Two electrons in a tilted box with a barrier, in one dimension

Two electrons (ħ = m = 1) move in the continuum between hard walls at x = ±4, in the potential v(x) = 0.1x + 4χ[0.75, 1.25], where χ is 1 on its interval and 0 elsewhere. They have the softened Coulomb repulsion w(r) = 0.5/√(r² + 0.25). E is the lowest singlet, and E′ the lowest triplet.

Bounds, including those on w, one-electron levels and Onsager's cost, are rounded outwards (lower ones down, upper ones up). Tabulated gaps come from the printed numbers.

The lowest one-electron levels are:
orbital | free wavenumber | energy to first order in v | certified at least
1 | (1/8)π | 0.077 + 0.426 | 0.029
2 | (1/4)π | 0.308 + 0.250 | 0.591
3 | (3/8)π | 0.694 + 0.083 | 0.759
4 | (1/2)π | 1.234 + 0.475 | 1.526
Dropping w gives E ≥ 2 × 0.029 = 0.058, and w ≥ w(8) ≥ 0.062 raises that to 0.120.

Onsager: w is positive definite, so the two electrons with countercharges 0.7 and 0.8 at −2.5 and −1 have energy ≥ 0, self-terms included. In place of their repulsion, v gains 0.7w(|x + 2.5|) + 0.8w(|x + 1|), at a cost of ½(2 + 0.7² + 0.8²)w(0) + 0.56w(1.5) ≤ 1.743. The new levels give E ≥ 2 × 0.838 − 1.743 = −0.067, worse than dropping w.

A preliminary trial state gives E ≤ 0.56. Bazley's inequality w ≥ P[P(w + c)⁻¹P]⁻¹P − c holds for any projection P and shift c > 0. If P keeps the orbital products with energy under the cutoff 0.56 + c, all others stay at or above 0.56, and a finite matrix gives the bound. For the orbitals (1,1) alone, ⟨w⟩ ≈ 0.541 would become 1/2.099 − 0.05 ≈ 0.426 at c = 0.05. The cutoff 0.61 keeps one singlet and gives 0.484. The best trial state's main configurations in the first eight orbitals have these uncertified weights.
orbitals | energy | in that matrix's lowest state | in the best trial state
(1,1) | 2 × 0.029 = 0.058 | 1.0000 | 0.9582
(2,2) | 2 × 0.591 = 1.182 | left out | 0.0181
(1,2) | 0.029 + 0.591 = 0.620 | left out | 0.0095
(1,4) | 0.029 + 1.526 = 1.555 | left out | 0.0070
(2,3) | 0.591 + 0.759 = 1.350 | left out | 0.0031
(1,3) | 0.029 + 0.759 = 0.788 | left out | 0.0025
(4,4) | 2 × 1.526 = 3.052 | left out | 0.0006
all others | – | under 0.0005 | 0.0010

Rayleigh–Ritz gives upper bounds, and gaps are relative to w's effect, 0.497.
c | cutoff | states | lower | upper | gap | time
0.05 | 0.61 | 1 | 0.48 | 0.60 | 24% | 20 ms
0.7 | 1.26 | 4 | 0.543 | 0.575 | 6.4% | 20 ms
3 | 3.56 | 15 | 0.5541 | 0.5563 | 0.44% | 20 ms
10 | 10.56 | 50 | 0.55505 | 0.55521 | 0.032% | 30 ms
30 | 30.56 | 149 | 0.555093 | 0.555122 | 0.0058% | 40 ms
At the fixed cutoff 10.56, c = 0.5 gives 0.553952, c = 5 gives 0.554942, c = 10 gives 0.555052 and c = 11 gives only the omitted states' 10.56 − 11 = −0.44. Altogether 0.555093 ≤ E ≤ 0.555122. Even without w, the enclosures of the orbital energies would leave a gap of 1.2×10⁻⁵.

The same method encloses the other state.
state | bound without w | main orbitals and weight | lower | upper | minus E
lowest triplet | 0.620 | (1,2), 75% | 0.851328 | 0.851417 | [0.296206, 0.296324]

Other repulsions give:
w | E | E′ − E
0.05/√(r² + 0.25) | [0.11171, 0.11173] | [0.53540, 0.53549]
0.125/√(r² + 0.25) | [0.19066, 0.19068] | [0.49498, 0.49508]
0.25/√(r² + 0.25) | [0.31790, 0.31793] | [0.42859, 0.42871]
0.75/√(r² + 0.25) | [0.76693, 0.76698] | [0.16730, 0.16744]